Ground-state energy of soft matter in 4 dimensions with the harmonic contact repulsion max(0, 1 − r/1.4)²

Identical classical particles lie in 4 dimensions at mean density 1, with the pair energy v(r) = max(0, 1 − r/1.4)². They may coincide. Bound e₀, the infimum of the energy per particle e over all periodic configurations, with any cell and any number of particles in it.

Bounds are rounded outwards (lower ones down, upper ones up) after allowing for numerical error, which can move even a round value. Unless stated otherwise, gaps come from the printed bounds, and shares of the gap are rounded so that they add up.

Poisson summation gives, for any smooth and rapidly falling radial h,
e = [ĥ(0) − h(0)]/2 + ½ Σ n (v − h)(r) + ½ Σ m ĥ(k),
where n is the mean number of partners at distance r, m ≥ 0 is the Bragg intensity at |k| > 0 (1 for each reciprocal vector of a lattice), and transforms use exp(−2πik·x). The first term is Cohn and Kumar's bound if h ≤ v and ĥ ≥ 0. Numerically v̂(0) = 1.264, and v̂ dips to −8.1×10⁻⁵ at k = 1.84, so h = v isn't allowed.

The best trial crystal from a wider scan, and four of its rivals, with each pair on a site costing v(0) = 1. Both v and e use the unrounded r, and e covers all shells, with the tail bounded.
crystal | per site | first three r (n) on other sites | v(r) | e, at most
A₄* | 1 | 1.094 (10), 1.34 (20), 1.729 (20) | 0.0479, 0.00186, 0 | 0.2580
D₄ | 1 | 1.189 (24), 1.682 (24), 2.06 (96) | 0.0227, 0, 0 | 0.2721
A₄ | 1 | 1.156 (20), 1.636 (30), 2.003 (60) | 0.0303, 0, 0 | 0.3026
D₄ | 2 | 1.414 (48), 2 (48), 2.449 (192) | 0, 0, 0 | 0.501
A₄ | 2 | 1.375 (40), 1.945 (60), 2.382 (120) | 0.000311, 0, 0 | 0.507

A certificate of degree 3. With x = πr² and y = πk², the transform takes x, x², x³ times e⁻ˣ to 2 − y, 6 − 6y + y², 24 − 36y + 12y² − y³ times e⁻ʸ. So
h = (0.7882 − 0.01924x + 0.2375x² − 0.04314x³) e⁻ˣ has
ĥ = (1.13936 + 0.14728y − 0.28018y² + 0.04314y³) e⁻ʸ.
Interval arithmetic proves h ≤ v and ĥ ≥ 0. It's nearly tight at r = 0.71 (v = 0.2429, h = 0.2426), r = 1.34 (v = 0.001837, h = 0.001751) and k = 1.13 (ĥ = 0.00011). With ĥ(0) = 1.1394 it gives e₀ ≥ 0.175.

Higher degrees, verified in the same way, with the best of five widths. Gaps are relative to the upper bound. The shells (uncertified) are the first with a weight over 0.001 in the relaxed optimum, the cheapest n, m ≥ 0 that obey Poisson's formula to that degree. No configuration need have them.
degree | x/πr² | r (n) | k (m) | lower bound | gap | seconds (for that width)
3 | 1 | 0.709 (1.2), 1.345 (42.1) | 1.133 (22.1) | 0.1785 | 31% | 0.09
7 | 1 | 0.665 (1.07), 1.312 (34.9), 2.04 (116) | 1.101 (19), 1.844 (90.1) | 0.2164 | 16% | 0.1
15 | 1 | 0.667 (1.07), 1.307 (33.9), 1.961 (72.8) | 1.1 (18.8), 1.811 (74.8) | 0.2211 | 14% | 0.1
27 | 1 | 0.666 (1.06), 1.306 (33.8), 1.957 (70.8) | 1.1 (18.8), 1.81 (74) | 0.2213 | 14% | 0.2
41 | 2 | 0.665 (1.06), 1.306 (33.8), 1.956 (70.8) | 1.1 (18.8), 1.81 (74) | 0.2213 | 14% | 0.6
So 0.2213 ≤ e₀ ≤ 0.2580.

The gap, from unrounded values, shell by shell in the best trial state:
shell | n or m | share of gap
r = 1.094 | 10 | 24.7%
r = 1.34 | 20 | 4.1%
r = 1.729 | 20 | 20.0%
k = 1.156 | 20 | 20.4%
k = 1.636 | 30 | 23.6%
k = 2.003 | 60 | 4.3%
Farther shells supply 2.9%.

The last h also proves e₀ ≥ 0.5935ρ − 0.3722 at every density ρ.

The relaxed optimum ignores that particles are indivisible. Its shells, unrounded, give the count X in a random ball of volume 1.4 the variance 0.197, but an integer with that mean has at least 0.24. Averaging (X − 1)(X − 2) ≥ 0 gives Yamada's condition Σ n γ(r) ≥ 0.8, where γ is the overlap of two such windows, which ends at r = 1.46. So h + λγ ≤ v adds 0.4λ to the bound. With λ ≈ 0.63 and a new h of degree 41, 0.2335 ≤ e₀ ≤ 0.2580, which closes 33% of the gap. The first shells move to r (n) = 0.658 (1.36), 1.332 (36.3), 1.962 (67.7), 2.385 (137).